Size consistency of a 2-RDM bound: 4 electrons in 3 orbitals of oxamide with its C2–C4 bond stretched to 3.80 Å, far from two empty orbitals and two lone pairs of NaBe⁻ at 4.70 Å

A. Oxamide (C₂H₄N₂O₂, SMILES NC(=O)C(N)=O, with its heavy atoms numbered from the left), with its C2–C4 bond stretched from 1.54 to 3.80 Å. Bond lengths in Å: C2–O3, C4–O6 1.21. We keep 4 electrons in 3 delocalized RHF/6-31G* orbitals, named by their main parts, and freeze the other 42. Filled in the mean field: 1 = p(O3) + σ(C2–C4), 2 = p(O3) − σ(C2–C4). Empty: 3 = sp(C2) − p(O3) − sp(C4) − p(O6).

B. NaBe⁻, with its nuclei 4.70 Å apart along z. We keep 4 electrons in 4 localized RHF/cc-pVTZ orbitals, and freeze the other 12. Filled in the mean field: 4 = s(Be), 5 = s(Na). Empty: 6 = p(Be), 7 = p(Na).

H = Σ h_pq E_pq + ½ Σ (pq|rs)(E_pq E_rs − δ_qr E_ps), where E_pq = a_p†a_q + b_p†b_q, and a and b annihilate up and down electrons. Our bounds are for this finite model, defined by these rounded integrals, with h_pq = h_qp, (pq|rs) = (qp|rs) = (rs|pq) and all others zero. All energies are in millihartree.
h11 = −1640, h22 = −1214, h33 = −1080, h44 = −757, h55 = −403, h66 = −610, h77 = −332, h12 = −75, h13 = 11, h23 = 184, h45 = −25, h46 = 28, h47 = 24, h56 = 59, h57 = −63, h67 = 17
(11|11) = 564, (11|22) = 302, (11|33) = 318, (22|22) = 364, (22|33) = 345, (33|33) = 359, (44|44) = 339, (44|55) = 114, (44|66) = 329, (44|77) = 117, (55|55) = 173, (55|66) = 126, (55|77) = 168, (66|66) = 350, (66|77) = 128, (77|77) = 173
(12|12) = 84, (13|13) = 71, (23|23) = 156, (45|45) = 3, (46|46) = 68, (47|47) = 4, (56|56) = 14, (57|57) = 36, (67|67) = 3
(11|12) = 97, (11|13) = −42, (11|23) = −145, (22|12) = −22, (22|13) = −1, (22|23) = 40, (33|12) = −24, (33|13) = 16, (33|23) = 9, (44|45) = 3, (44|46) = 3, (44|47) = −27, (44|56) = −43, (44|57) = 28, (44|67) = 5, (55|45) = 3, (55|46) = −16, (55|47) = 4, (55|56) = 13, (55|57) = 6, (55|67) = 1, (66|45) = 7, (66|46) = −14, (66|47) = −25, (66|56) = −45, (66|57) = 31, (66|67) = 7, (77|45) = 4, (77|46) = −18, (77|47) = 4, (77|56) = 10, (77|57) = 3
(12|13) = −66, (12|23) = −32, (13|23) = −21, (45|46) = −14, (45|56) = −2, (45|57) = 5, (45|67) = 1, (46|47) = −1, (46|56) = 1, (46|57) = −6, (46|67) = −7, (47|56) = 5, (47|57) = −1, (47|67) = −1, (56|57) = −6, (56|67) = −1, (57|67) = 5

A and B are so far apart that they don't interact, but we treat them as one system, so N = 8. Does the error of a lower bound add over the two, and how cheaply can we bound the energy E of the lowest singlet to within 0.5, using no density matrix that covers a whole molecule? The variational 2-RDM (two-electron reduced density matrix) lower bound, or bootstrap, is a semidefinite program. Its unknowns are the one- and two-body moments (expectation values), and it minimizes ⟨H⟩ under conditions that the true state meets. The moments that it finds, the minimizer, need not be those of any state. They can be taken real, and averaged over spin rotations, the changes of orbitals' signs that leave H unchanged and a common phase of A's orbitals. We start with the sum rules ⟨N⟩ = 8, ⟨E_pq N⟩ = 8⟨E_pq⟩ and ⟨S²⟩ = 0, and with ⟨O†O⟩ ≥ 0 for every O that removes two electrons (the P condition), adds two (Q) or moves one (G). At each step we try further conditions, going on to larger ones, up to a limit, if none gains much. We shortlist them by their results, and from that list keep the cheapest that meets the target, or else the cheapest that gains at least three quarters as much as the best.

For orbital 1, say, α1 = a1†a1, β1 = b1†b1, α1′ = 1 − α1, n1 = E11, m1 = 2 − n1, S1 is its spin, and z1, s1 and d1 project on zero, single and double occupation. A configuration lists the number of electrons in each orbital. The upper bound comes from a trial state, here the lowest singlet eigenvector, at −5186.16. Its main configurations, with their weights rounded down, are 2202200 77.7%, 2022200 10.7%, 2202002 4.6%, 2200220 3.1%, 2202011 0.70%, 2022002 0.64%. Numbers are computed in floating point unless they are called proved. Proved bounds are rounded outwards. Unproved energies and gains can be off by 1 in their last digit, as we round them so that they add up. Working uses the printed numbers, an expectation value given without working uses the unrounded moments, and a 0 may be a small number rounded.

The best way to share the electrons is A with 4 electrons and spin 0, at −3803.28, and B with 4 electrons and spin 0, at −1382.88. On each alone, P, Q and G leave gaps of 0.00 and 1.28, which add up to 1.28. H has no terms that link A and B, so equally good minimizers can differ in the moments that do, and a difference or violation there may cost no energy.

Step 1. P, Q and G give −5193.59, which leaves a gap of 7.43. We show a few of the moments, rounded, in units of 10⁻⁴. We mostly pick ones that differ a lot from the trial state's, or that a test below depends on.
moment | meaning | trial state | minimizer
d3 | orbital 3 doubly occupied | 1260 | 839
m5 | holes in s(Na) of B | 1361 | 3961
m2m5 | holes in orbital 2 times holes in s(Na) of B | 335 | 1375
m2n3 | holes in orbital 2 times electrons in orbital 3 | 4907 | 5367
S3·S5 | spin correlation of orbital 3 and s(Na) of B | 0 | −1632
E65 | an electron from s(Na) of B to p(Be) of B | −189 | −456
E74 | an electron from s(Be) of B to p(Na) of B | 170 | 479
Against the trial state, the minimizer changes the terms of H that move no electrons by −22.7. Among the others, it saves most on moving an electron from s(Na) of B to p(Be) of B (−1.8), then an electron from s(Be) of B to p(Na) of B (−1.3), then two electrons from s(Be) of B and s(Na) of B to p(Be) of B and p(Na) of B (−1.3).

From the trial state to the minimizer, A's mean number of electrons goes 4.0000 → 4.1911, its variance 0.0000 → 0.0020 and its squared spin 0.0000 → 0.2577. A's energy changes by +1.5240, and B's by −8.9586.

To find the numbered tests, we scan thousands of simple inequalities at the minimizer, and pick a few that it breaks, favouring short ones with a large estimated gain. For contrast, we sometimes add one that it meets.

Erdahl's T2 condition is ⟨O†O + OO†⟩ ≥ 0 for any sum O of products of a creator followed by two annihilators. The three-body terms cancel.
(1) This tests the spins and occupations of orbitals 2, 3 and 5 with the T2 operators u = a5†a2a3, v = b5†a2b3 and w = b5†b2a3, writing (u,v) for ⟨u†v + vu†⟩.
(u,u) = ⟨α2α3α5′ + α2′α3′α5⟩ = ⟨α2′ − α2′α3 − α2′α5′ + α3α5′⟩ = 1346 − 1346 − 185 + 1136 = 951
(v,v) = ⟨α2β3β5′ + α2′β3′β5⟩ = ⟨α2′ − α2′β3 − α2′β5′ + β3β5′⟩ = 1346 − 1338 − 503 + 1136 = 641
(w,w) = ⟨β2α3β5′ + β2′α3′β5⟩ = ⟨β2′ − β2′α3 − β2′β5′ + α3β5′⟩ = 1346 − 1338 − 185 + 48 = −129, which is already impossible
(u,v) = ⟨a3†b5†b3a5⟩ = 1088
(u,w) = ⟨a2†b5†b2a5⟩ = 318
(v,w) = ⟨−a2†b3†b2a3⟩ = −7
For O = u − v − w, (O,O) = 951 + 641 + (−129) − 2(1088) − 2(318) + 2(−7) = −1363, which is impossible. The trial state gives 7.7.

(2) An orbital that is empty or doubly occupied acts as a spin ½ (Anderson's pseudospin), which adding a pair flips. W = ¼[(n3 − 1)(n7 − 1) + (E37² + E73²)] is a product of the pseudospins of orbital 3 and p(Na) of B. It is ¼ or −¾ if neither is singly occupied, and otherwise 0. So W ≤ ¼(1 − s3).
⟨¼(1 − s3) − W⟩ = ⟨¼ n7 + ½ d3 − ¼ n3n7 − ½ E73²⟩ = ¼(1849) + ½(839) − ¼(1454) − ½(0) ≈ 518, so it holds. The trial state gives 867.

(3) X = n3 − m2, the electrons in orbitals 2 and 3 less 2, takes integer values, so X² ≥ X.
⟨X⟩ = ⟨n3 − m2⟩ = 4672 − 2691 = 1981
⟨X²⟩ = ⟨m2 + n3 + 2 z2 + 2 d3 − 2 m2n3⟩ = 2691 + 4672 + 2(1098) + 2(839) − 2(5367) = 503
⟨½X(X − 1)⟩ = ½(503) − ½(1981) = −739, which is impossible. The trial state gives 20.1.

T1 is like T2, but for products of three annihilators. T2′ extends T2 by letting each of its two squares add its own single annihilators, on any of the same orbitals, to O. Braces limit O to some orbitals. Three sets in braces give the orbitals for each of O's three factors. Doublet or quartet limits O to that spin. We can ask that a few orbitals have a positive reduced density matrix, with only the electron numbers and spins that the other orbitals can complete. Its higher moments are new unknowns, shared with any other condition on those orbitals.
A condition's cost is its number of Lagrange multipliers: one for an equation or inequality, and r(r + 1)/2 for each spin block with r rows, which makes 3724 for P, Q and G. Its least eigenvalue is that of its matrix at the current minimizer, in the moments' units, with a row for each distinct product of operators. Its gain is the rise in the bound when we add it and solve again. A density matrix has a row for each allowed state. Higher moments are chosen to make the least eigenvalue as large as possible, even where kept conditions share them.
We usually include T1 or T2 on one whole molecule, drawn at random. To search for good orbitals for another condition, we estimate the gains of many choices, solve with up to three of the most promising, and list the best. Other candidates may just take the orbitals of a numbered test. In all we solve with 18 conditions, and list 10.
condition | cost | least eigenvalue | gain
(1) with any coefficients | 6 | −455 | 2.76
density matrix of {2,3} | 15 | −125 | 5.23
density matrix of {3,7} | 15 | −2.6 | 0.00
(3) for every choice of orbitals | 21 | – | 5.23
quartet T2 on {2,3,5} | 45 | −455 | 2.76
T2′ on {4,5} | 81 | −30 | 0.00
density matrix of {2,3,5} | 105 | −31 | 5.23
T1 on {4,5,6,7} | 220 | −439 | 6.37
T1 on {1,2,3,4} | 220 | −532 | 5.97
quartet T2 on {3,5,7}†{3,7}{1,2,5,7} | 231 | −471 | 3.29
We keep the density matrix of {2,3}, and the gap falls to 2.20.

Step 2.
moment | meaning | trial state | minimizer
z4 | s(Be) of B empty | 383 | 410
m1n3 | holes in orbital 1 times electrons in orbital 3 | 149 | 214
n3m5 | electrons in orbital 3 times holes in s(Na) of B | 345 | 1157
n3n7 | electrons in orbital 3 times electrons in p(Na) of B | 321 | 1173
E31² | a pair from orbital 1 to orbital 3 | −838 | −1077
With K = n3 + n6 + n7 electrons excited, ⟨K(K − 1)⟩/⟨K⟩ would be 1 for double excitations alone. It is 1.27 in the trial state and 1.84 in the minimizer, whose excitations come in larger bunches.

A's mean number of electrons goes 4.0000 → 4.0097, its variance 0.0000 → 0.0022 and its squared spin 0.0000 → 0.0128. A's energy changes by −0.01, and B's by −2.19.

(4) X = α3 + β3 − α1′ − α2′ − β2′ takes integer values, so X(X − 1) ≥ 0.
⟨½X(X − 1)⟩ = ⟨α1′ + α2′ + β2′ + α1′α2′ + α1′β2′ − α1′α3 − α1′β3 + α2′β2′ − α2′α3 − β2′α3 − α2′β3 − β2′β3 + α3β3⟩ = 54 + 1216 + 1216 + 0 + 17 − 54 − 53 + 1193 − 1216 − 1211 − 1211 − 1216 + 1229 = −36, which is impossible. The trial state gives 0.

(5) This tests the amplitude for moving two electrons from s(Na) of B and p(Be) of B to s(Be) of B and p(Na) of B with the T2 operators u = b4†a4a6, v = b5†a4a7 and w = b7†a4a7.
(u,u) = ⟨α4β4′α6 + α4′β4α6′⟩ = ⟨α4′ − α4′β4′ − α4′α6 + β4′α6⟩ = 456 − 410 − 438 + 440 = 48
(v,v) = ⟨α4β5′α7 + α4′β5α7′⟩ = ⟨α4′ − α4′β5′ − α4′α7 + β5′α7⟩ = 456 − 152 − 119 + 674 = 859
(w,w) = ⟨α4α7β7′ + α4′α7′β7⟩ = ⟨α7 − α4′α7 + α4′β7 − α7β7⟩ = 685 − 119 + 91 − 605 = 52
(u,v) = ⟨−a7†b4†b5a6⟩ = 237
(u,w) = ⟨−a6†b7†b4a7⟩ = 14
(v,w) = ⟨b7†b5α4′ − b7†b5α7⟩ = −33 − 10 = −43
For O = 4u − v − w, (O,O) = 16(48) + 859 + 52 − 8(237) − 8(14) + 2(−43) = −415, which is impossible. The trial state gives 146.

We solve with 16 conditions, and list 8.
condition | cost | least eigenvalue | gain
(4) alone | 1 | – | 0.68
(5) with any coefficients | 6 | −25 | 0.11
T1 on {1,2,3} | 37 | −33 | 0.73
quartet T2 on {4,5,6,7}†{4,7}{6,7} | 78 | −74 | 0.48
T2′ on {1,2} | 81 | 0.17 | 0.00
density matrix of {4,5,6} | 105 | −5.4 | 0.83
(4) for every choice of orbitals | 105 | – | 0.73
quartet T2 on {4,5,6,7} | 300 | −96 | 1.12
We keep quartet T2 on {4,5,6,7}, and the gap falls to 1.08.

Step 3.
moment | meaning | trial state | minimizer
d3 | orbital 3 doubly occupied | 1260 | 1222
m1n3 | holes in orbital 1 times electrons in orbital 3 | 149 | 245
n3m5 | electrons in orbital 3 times holes in s(Na) of B | 345 | 1170
n3n7 | electrons in orbital 3 times electrons in p(Na) of B | 321 | 1170
E31² | a pair from orbital 1 to orbital 3 | −838 | −1125
⟨K(K − 1)⟩/⟨K⟩ is 1.79, against 1.27 in the trial state.

A's mean number of electrons goes 4.0000 → 4.0109, its variance 0.0000 → 0.0010 and its squared spin 0.0000 → 0.0161. A's energy changes by +0.11, and B's by −1.19.

(6) X = n3 − m1 − m2, the electrons in molecule A less 4, takes integer values, so X² ≥ X.
⟨X⟩ = ⟨n3 − m1 − m2⟩ = 2656 − 124 − 2423 = 109
⟨X²⟩ = ⟨m1 + m2 + n3 + 2 z1 + 2 z2 + 2 d3 + 2 m1m2 − 2 m1n3 − 2 m2n3⟩ = 124 + 2423 + 2656 + 2(37) + 2(1188) + 2(1222) + 2(35) − 2(245) − 2(4833) = 11
⟨½X(X − 1)⟩ = ½(11) − ½(109) = −49, which is impossible. The trial state gives 0.

(7) This tests the amplitude for moving a pair from orbital 1 to orbital 3 with the T1 operators u = a2a3b3, v = a1a3b3, w = a1b1a2 and x = b1a2a3.
(u,u) = ⟨α2α3β3 + α2′α3′β3′⟩ = ⟨α2′ − α2′α3 − α2′β3 + α3β3⟩ = 17
(v,v) = ⟨α1α3β3 + α1′α3′β3′⟩ = ⟨α1′ − α1′α3 − α1′β3 + α3β3⟩ = 1162
(w,w) = ⟨α1β1α2 + α1′β1′α2′⟩ = ⟨1 − α1′ − β1′ − α2′ + α1′β1′ + α1′α2′ + β1′α2′⟩ = 8719
(x,x) = ⟨β1α2α3 + β1′α2′α3′⟩ = ⟨α3 + β1′α2′ − β1′α3 − α2′α3⟩ = 75
(u,v) = ⟨−a2†a1 + a2†a1α3 + a2†a1β3⟩ = 173
(u,w) = ⟨a3†b3†b1a1⟩ = −563
(u,x) = ⟨−b3†b1α2′ + b3†b1α3⟩ = −10
(v,w) = ⟨−a3†b3†b1a2⟩ = −388
(v,x) = ⟨a1†b3†b1a2⟩ = −5
(w,x) = ⟨a3†a1 − a3†a1β1′ − a3†a1α2′⟩ = 103
For O = 20u − 2v + w + x, (O,O) = 400(17) + 4(1162) + 8719 + 75 − 80(173) + 40(−563) + 40(−10) − 4(−388) − 4(−5) + 2(103) = −14740, which is impossible. The trial state gives 300.

We solve with 18 conditions, and list 9.
condition | cost | least eigenvalue | gain
(6) alone | 1 | – | 0.81
quartet T2 on {3}†{4,6,7}{5,6,7} | 21 | −38 | 0.02
(6) for every choice of orbitals | 35 | – | 0.81
T1 on {1,2,3} | 37 | −38 | 0.88
quartet T2 on {3,5,7} | 45 | −20 | 0.00
T2′ on {1,2} | 81 | 0.47 | 0.00
density matrix of {5,6,7} | 105 | −2.3 | 0.33
density matrix of {4,5,6} | 105 | −1.3 | 0.24
T1 on {1,2,3,4} | 220 | −38 | 0.88
The last addition has raised the gain of T1 on {1,2,3} from 0.73 to 0.88. We keep (6) alone, and the gap falls to 0.27.

In place of our additions, the density matrices of {1,2,3} and {4,5,6,7} would treat each molecule exactly, cost 1007 and leave 0.00. Since H conserves A's number of electrons, we could also fix it with further sum rules, and take the least of the bounds for all possible numbers. For those nearest the trial state's, P, Q and G alone then give −4659.48 for 3, −5187.49 for 4 and −5096.47 for 5.

Our three additions cost 316, and meet the target. Leaving out each addition in turn would lose 0.00, 1.28 and 0.81. So the density matrix of {2,3}, the costliest that the target can spare, could now be dropped, which would save 15 and leave a gap of 0.27. For comparison, P, Q and G would leave 0.05 with all of T1 at a cost of 6958, or 0.45 with all of T2′ at a cost of 74781.

For the conditions that we kept, the Lagrange multipliers write H as a constant plus terms with nonnegative expectation values (a sum-of-squares certificate, too long to print). Rounding them and the trial state, checking in exact arithmetic and rounding the result outwards proves −5186.44 ≤ E ≤ −5186.16.
Evaluating the certificate in the trial state shows where the remaining gap is, rounded so as to add up: 0.10 in P, 0.04 in Q, 0.11 in G and 0.02 in quartet T2 on {4,5,6,7}. The other conditions have under 0.01 each.